Weighted clusters for a Kitaev–Heisenberg-type model on the simplex-decorated hyperoctagon lattice, K = (1, 1), J = 1

Spins 1/2 with Pauli matrices σ = (X, Y, Z) sit on the infinite hyperoctagon lattice with every site replaced by a fully connected group of sites, one for each of its bonds. Its 3D cell has twelve sites (A1 to A12), and A12(0,0,−1) is A12 shifted by (0,0,−1) cells. Each cell's 18 bonds form two symmetry classes:
class 1, K₁ = 1: x-bonds A1–A9, A2–A5, A6–A7, A8–A10; y-bonds A1–A11, A2–A3, A4–A7, A10–A12; z-bonds A3–A5, A4–A6, A8–A12, A9–A11 (making triangles)
class 2, K₂ = 1: x-bonds A3–A4, A11–A12(0,0,−1); y-bonds A5–A8, A6–A9(0,−1,0); z-bonds A1–A2, A7–A10(1,0,0) (making dimers)
H = Σ K σᵞᵢσᵞⱼ + J Σ σᵢ·σⱼ counts each bond once, with J = 1. Here γ is the bond's own axis. Bound the ground-state energy per site, e.

Bounds are rounded outwards (lower ones down, upper ones up). Unless stated otherwise, gaps and percentages come from the printed numbers.

Let k₁, k₂ be the means of ⟨σᵞσᵞ⟩ over each class and c₁, c₂ those of ⟨σ·σ⟩ over each class. Then e = k₁ + 0.5 k₂ + c₁ + 0.5 c₂. A symmetry that permutes the bonds' axes permutes X, Y and Z with them, by a rotation that includes time reversal if the permutation is odd. One bond is diagonal in Bell states, with levels −4, 0, 2, 2. Term by term, e ≥ −(3/2) × 4 = −6.0000.

Any state bounds e from above. These repeat a unit along the given cell vectors, perhaps with commuting or disjoint gates on top, so that interval arithmetic can evaluate them on the infinite lattice.
optimized unit | repeated by | e ≤
twelve unentangled spins | (1,0,0) (0,1,0) (0,0,1) | −1.5 + 10⁻⁶
twelve spins with 18 commuting gates exp(−iθSᶻSᶻ), one a bond, in local axes | (1,0,0) (0,1,0) (0,0,1) | −2.2046
one 12-site cluster | (1,0,0) (0,1,0) (0,0,1) | −2.1902
one 12-site cluster joined by three 4-site gates | (1,0,0) (0,1,0) (0,0,1) | −2.4120

For Anderson's cluster bound, spread one cell's total couplings, 12 for k₁, 6 for k₂, 12 for c₁ and 6 for c₂, over the matching terms in a cluster, to make an operator W. Averaged over its symmetry copies, ⟨W⟩ = 12e in the ground state, so e ≥ λ/12 for its lowest eigenvalue λ. The weights can be tuned, and other terms added with weights that cancel over equivalent places, since neither changes that average. These are six of 39 clusters tried with tuned weights, each the best trade-off of bound and simplicity in its size range, except V, picked as a weaker contrast:
I, A1 with two of its three neighbours and two further sites: A1, A9, A11, A6(0,1,0), A12(0,0,−1)
II, a class-2 bond with its four neighbours and one further site: A3, A4, A2, A5, A6, A7, A1
III, A1 with its three neighbours and four further sites: A1, A2, A9, A11, A3, A5, A6(0,1,0), A12(0,0,−1)
IV, A1 with two of its three neighbours and eight further sites: A1, A9, A11, A6(0,1,0), A12(0,0,−1), A7(0,1,0), A10(0,0,−1), A4(0,1,0), A8(0,0,−1), A7(−1,0,−1), A10(1,1,0)
V, a class-1 bond with its three neighbours and six further sites: A1, A9, A11, A2, A6(0,1,0), A3, A4(0,1,0), A4, A3(0,1,0), A7, A5(0,1,0)
VI, a class-1 triangle with its three neighbours and six further sites: A1, A9, A11, A2, A6(0,1,0), A12(0,0,−1), A3, A5, A4(0,1,0), A7(0,1,0), A8(0,0,−1), A10(0,0,−1)

The table has certified lower bounds on e, with the number of free weights in brackets. The gap is from a row's best bound to the best trial state's energy, relative to that energy's magnitude, 2.4120.
cluster | sites | bonds by class | equal weights | tuned weights | added pair terms | added four-site terms | gap | seconds
I | 5 | 3+2 | −2.8190 | −2.7621 (2) | −2.7589 (8) | −2.7589 (18) | 14% | 0.1
II | 7 | 6+2 | −2.9523 | −2.6552 (12) | −2.6155 (49) | not run | 8.4% | 0.3
III | 8 | 6+3 | −2.9286 | −2.6234 (8) | −2.5930 (28) | not run | 7.5% | 0.4
IV | 11 | 9+4 | −2.7754 | −2.6021 (10) | −2.5837 (53) | not run | 7.1% | 16
V | 11 | 7+4 | −3.3076 | −2.7337 (8) | −2.6575 (44) | not run | 10% | 17
VI | 12 | 12+3 | −3.0903 | −2.5798 (4) | −2.5763 (11) | not run | 6.8% | 3
On VI, tuned weights close 75% of the gap from −3.0903 and added pair terms 0.52%. The 8 sites of III beat the 11 of V by 0.0645.

Number the sites of VI from 1 to 12. Each row's terms share its weight evenly.
for | terms | equal weight | mean in a ground state of that W | tuned weight
k₁ | 1–2, 1–3, 2–3 | 3 | −0.159 | 6.92
k₁ | 4–7, 4–8, 5–9, 5–10, 6–11, 6–12 | 6 | −0.103 | 4.94
k₁ | 7–8, 9–10, 11–12 | 3 | −0.989 | 0.14
k₂ | 1–4, 2–5, 3–6 | 6 | −0.955 | 6
c₁ | 1–2, 1–3, 2–3 | 3 | −0.347 | 6.98
c₁ | 4–7, 4–8, 5–9, 5–10, 6–11, 6–12 | 6 | 0.005 | 4.1
c₁ | 7–8, 9–10, 11–12 | 3 | −2.978 | 0.92
c₂ | 1–4, 2–5, 3–6 | 6 | −2.891 | 6
Equal weights let c₁ be −2.978 on 7–8 but 0.005 on the equivalent 4–7. Tuning gives these two terms the weights 0.31 and 0.68, and both means become −0.714 in a mixture of the tuned W's lowest states. With these rounded weights, interval Cholesky factorization proves W ≥ −30.9579, so e ≥ −2.5799. The table's −2.5798 comes from a separate certificate, with the weights tuned to seven decimals.

That optimum still tells apart operators that the lattice makes equivalent. Added terms equalize the sets (a) and (b) in turn, each the best of up to four tried, using four of the seven further free weights.
set | added terms | mean just before its turn | weight
(a) | X₁X₃, X₂X₃, Y₁Y₂, Y₂Y₃, Z₁Z₂, Z₁Z₃ | −0.188 | 0
(a) | X₄X₇, X₅X₉, Y₄Y₈, Y₆Y₁₁, Z₅Z₁₀, Z₆Z₁₂ | −0.174 | 2.2
(a) | X₆X₁₁, X₆X₁₂, Y₅Y₁₀, Y₅Y₉, Z₄Z₇, Z₄Z₈ | −0.202 | −2.5
(a) | X₇X₈, X₉X₁₀, Y₇Y₈, Y₁₁Y₁₂, Z₉Z₁₀, Z₁₁Z₁₂ | −0.188 | 0.3
(b) | X₁X₉, X₂X₇, Y₁Y₁₁, Y₃Y₈, Z₂Z₁₂, Z₃Z₁₀ | −0.041 | −1.2
(b) | X₃X₈, X₃X₁₀, Y₂Y₁₂, Y₂Y₇, Z₁Z₉, Z₁Z₁₁ | −0.010 | 1.2
The eight earlier weights are now 7, 5.3, −0.3, 6, 6.8, 4.2, 1, 6. With this rounding, W ≥ −30.9183, so e ≥ −2.5766, a gain of 0.0033. With unrounded weights, the two steps bring 54% and 46% of the gain. The table's −2.5763 comes from a separate certificate, with all eleven free weights tuned to seven decimals.

The best lower bound is the table's entry for VI with added pair terms, whose certificate isn't printed. So −2.5763 ≤ e ≤ −2.4120, which is 0.9120 to 1.0763 below the unentangled state's −1.5. Diagonalizing 12 sites with periods (1,0,0) (0,1,0) (0,0,1) gives an uncertified −2.5664.
uncertified mean | optimum of cluster VI | best trial state | difference × coefficient in e
k₁ | −0.3364 | −0.3085 | 0.0279
k₂ | −0.7361 | −0.7146 | 0.0108
c₁ | −0.7132 | −0.5969 | 0.1163
c₂ | −2.3171 | −2.2988 | 0.0092
The last column adds up to 0.1642, which differs from cluster VI's gap of 0.1643 owing to rounding.

Retuning cluster IV, without added terms, at other values of J gives these bounds, beside its uncertified means:
J | e ≥ | k₁ | k₂ | c₁ | c₂
0.25 | −1.2143 | −0.43 | −0.68 | −0.66 | −2.22
0.5 | −1.6669 | −0.39 | −0.72 | −0.70 | −2.28
0.75 | −2.1315 | −0.36 | −0.74 | −0.72 | −2.30
1.25 | −3.0762 | −0.32 | −0.76 | −0.74 | −2.32
1.5 | −3.5521 | −0.31 | −0.76 | −0.74 | −2.33
2 | −4.5072 | −0.30 | −0.77 | −0.74 | −2.34
Used as a trial state at another J, the original ground state has energy e + (c₁ + 0.5 c₂)(J − 1), which can't be below that row's bound. Since e ≤ −2.4120, J = 2 gives c₁ + 0.5 c₂ ≥ (−4.5072 + 2.4120)/1 ≥ −2.096 and J = 0.25 gives c₁ + 0.5 c₂ ≤ (−1.2143 + 2.4120)/(−0.75) ≤ −1.596.